Delsarte–Yudin and Cohn–Woo three-point bounds for 71 particles on the sphere S⁶ with the exponential repulsion exp(−2r)

N = 71 classical particles lie on the unit sphere in ℝ⁷, and r is the chord between two. The energy E sums exp(−2r) over all 2485 pairs, and E₀ is its minimum.

Bounds are rounded outwards (lower ones down, upper ones up). The percentages that pairs and triples leave or close come from the printed bounds.

Write exp(−2r) as f(t), with t = x·y = 1 − r²/2. The zonal polynomials of S⁶ are P₁ = t, P₂ = (7t² − 1)/6, P₃ = (3t³ − t)/2, P₄ = (33t⁴ − 18t² + 1)/16, P₅ = (143t⁵ − 110t³ + 15t)/48, P₆ = (143t⁶ − 143t⁴ + 33t² − 1)/32, … By the addition theorem, each structure factor S_k = 1 + (2/71) Σ_pairs P_k(t) is a sum of squares. For h = Σ c_k P_k,
E = 2520.5 c₀ − 35.5 h(1) + Σ_pairs (f − h) + 35.5 Σ_(k≥1) c_k S_k,
so E₀ ≥ 2520.5 c₀ − 35.5 h(1) if h ≤ f and c₁, c₂, … ≥ 0.

Where should h touch f? The uniform moments are ⟨t^j⟩ = 0, 1/7, 0, 1/21, 0, 5/231, … If S₁ to S_m vanished, a particle's 70 partners would have Σ t^j = 71⟨t^j⟩ − 1 = −1, 64/7, −1, 50/21, −1, 124/231, … up to j = m. Rule m, the Gauss or Radau quadrature for these sums, puts w partners at each root t of a polynomial. As f's derivatives are nonnegative, its Hermite interpolant there is an h ≤ f. Each has c_k ≥ 0, and proves E₀ ≥ 35.5 Σ w f. The last column is the rule's own 1 + Σ w P_(m+1)(t), which no real configuration can make negative. All entries are calculated from the unrounded t and w.
m | polynomial | t (w) | f(t) | lower bound | S_(m+1)
1 | 70t + 1 | −0.014 (70) | 0.05793 | 143.9 | −11
2 | (t + 1)(161t − 19) | −1 (8.28), 0.118 (61.72) | 0.01832, 0.07021 | 159.2 | −11
3 | 147t² + 14t − 19 | −0.410 (31.78), 0.315 (38.22) | 0.03477, 0.09624 | 169.80 | −2.3
4 | (t + 1)(171t² − 10t − 19) | −1 (1.5), −0.305 (36.49), 0.364 (32.01) | 0.01832, 0.03950, 0.1048 | 171.192 | −1.2
5 | 108t³ + 63t² − 22t − 7 | −0.740 (5.5), −0.228 (35.5), 0.385 (29) | 0.02396, 0.04355, 0.1087 | 171.502 | 2.1
At m = 6, the rule has a root outside (−1, 1). Rule 5 has S₇ = 2.5, S₈ = −0.059, S₉ = 0.22, S₁₀ = 1.5, S₁₁ = 1.2. Imposing S_k ≥ 0 up to k = 20 gives 171.503.

For an explicit h of degree 5, round the nodes to −0.7, −0.7, −0.2, −0.2, 0.4, 0.4 (doubled where h is tangent). Calculated unrounded and shown to 6 decimals, f's divided differences are
order 0: 0.025027, 0.025027, 0.045122, 0.045122, 0.111817, 0.111817
order 1: 0.027145, 0.040191, 0.058252, 0.111159, 0.204149
order 2: 0.026091, 0.036123, 0.088178, 0.154984
order 3: 0.020063, 0.047322, 0.111345
order 4: 0.024781, 0.058202
order 5: 0.030382
h = 0.025027 + 0.027145(t + 0.7) + 0.026091(t + 0.7)² + 0.020063(t + 0.7)²(t + 0.2) + 0.024781(t + 0.7)²(t + 0.2)² + 0.030382(t + 0.7)²(t + 0.2)²(t − 0.4)
= 0.059027 + 0.082899t + 0.079613t² + 0.075911t³ + 0.067317t⁴ + 0.030382t⁵
= 0.073605 + 0.112806 P₁ + 0.099713 P₂ + 0.066188 P₃ + 0.032638 P₄ + 0.010198 P₅.
Here f − h = (t + 0.7)²(t + 0.2)²(t − 0.4)² f⁽⁶⁾(ξ)/720 ≥ 0, h(1) = 0.39515 and E₀ ≥ 171.49.

Could real particles follow rule 5? Call its shells A, B, C. The polynomials ℓ_a = Σ ℓ_ak P_k that are 1 on shell a and 0 on the others are 0.0959 − 0.2721 P₁ + 1.4867 P₂, 0.4519 − 1.1333 P₁ − 2.7314 P₂, 0.4522 + 1.4055 P₁ + 1.2446 P₂. Sums of their products would be uniform averages, so a pair in shell c, at t, would carry 71 Σ ℓ_ak ℓ_bk P_k(t)/n_k − ℓ_a(1)δ_bc − ℓ_b(1)δ_ac triangles with the other sides a and b, where n_k = 1, 7, 27 counts harmonics. The table uses the unrounded t and ℓ, and takes each triangle on one of its sides.
ab on c | Gram determinant | count
AA on A | −1.455 | 0.223
AB on A | −0.397 | −0.872
AC on A | 0.178 | 5.148
BB on A | 0.272 | 14.129
BC on A | 0.382 | 22.243
CC on A | −0.063 | 1.61
BB on B | 0.821 | 16.277
BC on B | 0.788 | 16.034
CC on B | 0.585 | 9.522
CC on C | 0.67 | 16.041
The count is negative for AB on A. The count is positive, although a negative determinant forbids the triangle, for AA on A and CC on A.

For three distinct particles x, y, z let u = x·y, v = x·z, p = y·z − uv and q = (1 − u²)(1 − v²). The zonal polynomials of the azimuths about x become Q₀ = 1, Q₁ = p, Q₂ = (6p² − q)/5, Q₃ = (8p³ − 3pq)/5, Q₄ = (80p⁴ − 48p²q + 3q²)/35, Q₅ = (24p⁵ − 20p³q + 3pq²)/7, … Averaged over triples, M_k[i, j] = 69⟨u^i v^j Q_k⟩ + ⟨u^(i+j) (1 − u²)^k⟩ is positive semidefinite, by the same addition theorem, and the Gram determinant requires q ≥ p². A semidefinite program adds this up to total degree D, and interval arithmetic verifies its bound.
D | moments | nearest shells t (w) with w > 0.06, uncertified | lower bound | seconds
10 | 66 | −1 (0.2), −0.8 (2.3), −0.56 (6.1), −0.2 (32.9), 0.39 (28.6) | 171.535 | 0.7
12 | 101 | …, −0.54 (8.3), −0.2 (30.8), 0.19 (2.5), 0.39 (26.8), 0.64 (0.1) | 171.563 | 1.6
14 | 146 | …, −0.56 (6), −0.36 (11), −0.14 (23.4), 0.33 (7.7), 0.41 (20.4) | 171.577 | 8.4
16 | 203 | …, −0.43 (9.2), −0.21 (21.7), −0.03 (7.4), 0.38 (25.3), 0.48 (2.2) | 171.601 | 38

The best of 1000 numerical descents has, numerically, 27 kinds of site, with t from −1 to 0.528. Its verified energy gives 171.601 ≤ E₀ ≤ 171.713. Random positions average 185.56, so the correlation energy (the amount that the upper bound saves) is 13.85. Pairs alone leave 1.5% of the correlation energy. Triples close 15.2% of that at D = 10, 28.6% at D = 12, 35.2% at D = 14 and 46.7% at D = 16, leaving 0.81%.

At D = 12 the gain over pairs (uncertified) falls to 84% without M₀, 39% without M₁, 44% without M₂ and 71% without M₃. It stays above 95% without any one of q ≥ p², M₄ and M₅. These tests don't cover the other constraints. At D = 16, S₁ to S₉ are 0, 0.00040, 0, 0.0011, 0.077, 2.4, 1.6, 0.73, 0.29 in the relaxed optimum (where 0 means under 10⁻⁴) and 1.3×10⁻⁹, 8.2×10⁻⁵, 0.00091, 0.0056, 0.039, 3.1, 0.072, 1.7, 0.058 in the trial. On the trial, the certificate's slack comes from penalized triangles (53%), M₄ (20%), M₃ (9%), M₀ (6%) and smaller terms (12%). No pair's slack can exceed the gap, so interval bounds on it show that a ground state has every r ≥ 0.11.